Exact dimer ground states of a spin-(1, 1, ½) chain with one dimer and a lone spin per cell

Each cell n ∈ ℤ has spins aₙ, bₙ and cₙ of lengths 1, 1 and ½ (ħ = 1), in that order. With Tₙ = aₙ + bₙ,

H = D + λV, D = Σₙ 0.5 Tₙ², V = Σₙ [cₙ·Tₙ₊₁ + 2 aₙ₊₁·Tₙ + cₙ₊₁·Tₙ].

Singlets on these dimers have energy 0. Bracket the range −λ₋ ≤ λ ≤ λ₊ in which no state is lower.

Bounds are rounded outwards (lower ones down, upper ones up), but values after ≈ are rounded to the nearest. Percentages come from the printed bounds.

If C is a spin, or a sum of spins, outside a dimer of total spin T, and has length at most ℓ, then −r T²/2 ≤ C·T ≤ ℓ T²/2, with r = 1 for ℓ = ½ and ℓ + 1 otherwise, the triplet being the worst case. H ≥ 0 as long as each dimer's term in D pays for its terms in λV.

For λ > 0, the terms of V, grouped by dimer, obey (cₙ₋₁ + aₙ₊₁ + cₙ₊₁)·Tₙ + aₙ₊₁·Tₙ ≥ −(3 + 2) Tₙ²/2, so λ₊ ≥ 1/5.

Any state with ⟨λV⟩ < 0 wins once |λ| > ⟨D⟩/|⟨V⟩|. Trial states that gained little or nothing are left out. As a product state that repeats every two cells, couple a₂ + c₂ (spin 3/2) with b₁ to total spin ½, pointing down, so that ⟨b₁·a₂⟩ = −5/3, ⟨b₁·c₂⟩ = −5/6, ⟨aᶻ₂⟩ = −5/9, ⟨cᶻ₂⟩ = −5/18 and ⟨bᶻ₁⟩ = 1/3; couple c₁ + a₃ (spin 3/2) with b₂ to total spin ½, pointing up, so that ⟨c₁·b₂⟩ = −5/6, ⟨b₂·a₃⟩ = −5/3, ⟨cᶻ₁⟩ = 5/18, ⟨aᶻ₃⟩ = 5/9 and ⟨bᶻ₂⟩ = −1/3. Per cell this has ⟨D⟩ = 59/27 and ⟨V⟩ = −140/27, so λ₊ ≤ 59/140 ≈ 0.4214. The best state of a finite run, with singlets and unpolarized lone spins elsewhere, gives λ₊ ≤ 0.3525 on a₁…c₂ (total spin 0), 0.3055 on c₁…c₃ (½) and 0.2882 on c₁…b₄ (½). Matrix-product states of bond dimension χ give λ₊ ≤ 0.7126/2.5471 ≤ 0.2798 (χ = 8), 0.6341/2.3389 ≤ 0.2712 (χ = 16) and 0.6450/2.3945 ≤ 0.2694 (χ = 32). Sharing each term among its copies in a cluster, equally or optimally, gives these lower bounds on λ₊:

best cluster tried of each length | equal shares | optimized | short of 0.2694 by | time
a₁…c₂ | 0.176 | 0.1999 | 26% | 0.05 s
a₁…a₃ | 0.1999 | 0.220 | 18% | 0.1 s
c₁…a₄ | 0.223 | 0.230 | 15% | 0.3 s
a₁…c₃ | 0.203 | 0.245 | 9.1% | 4 s

So 0.245 ≤ λ₊ ≤ 0.2694. The lower bound comes from the row a₁…c₃, and the upper from the state with χ = 32, by separate certificates that are not printed.

For λ < 0, the terms of −V, grouped by dimer, obey −(cₙ₋₁ + aₙ₊₁ + cₙ₊₁)·Tₙ − aₙ₊₁·Tₙ ≥ −(2 + 1) Tₙ²/2, so λ₋ ≥ 1/3.

As a product state that repeats every cell, point a₁, b₁, c₁ up. Per cell this has ⟨D⟩ = 3 and ⟨V⟩ = 6, so λ₋ ≤ 1/2. Finite runs give λ₋ ≤ 0.4456 on c₁…c₃ (total spin 5/2) and 0.4113 on c₁…b₄ (5/2). Matrix-product states give λ₋ ≤ 1.2123/3.0288 ≤ 0.4003 (χ = 4), 0.7912/2.1156 ≤ 0.374 (χ = 8) and 0.7011/1.8914 ≤ 0.3707 (χ = 16). Clusters give these lower bounds on λ₋:

best cluster tried of each length | equal shares | optimized | short of 0.3707 by | time
a₁…c₂ | 0.266 | 0.337 | 9.1% | 0.05 s
a₁…a₃ | 0.333 | 0.342 | 7.7% | 0.09 s
a₁…b₃ | 0.272 | 0.352 | 5.0% | 0.8 s
a₁…c₃ | 0.297 | 0.354 | 4.5% | 3 s

So 0.354 ≤ λ₋ ≤ 0.3707. The lower bound comes from the row a₁…c₃, and the upper from the state with χ = 16, by separate certificates that are not printed.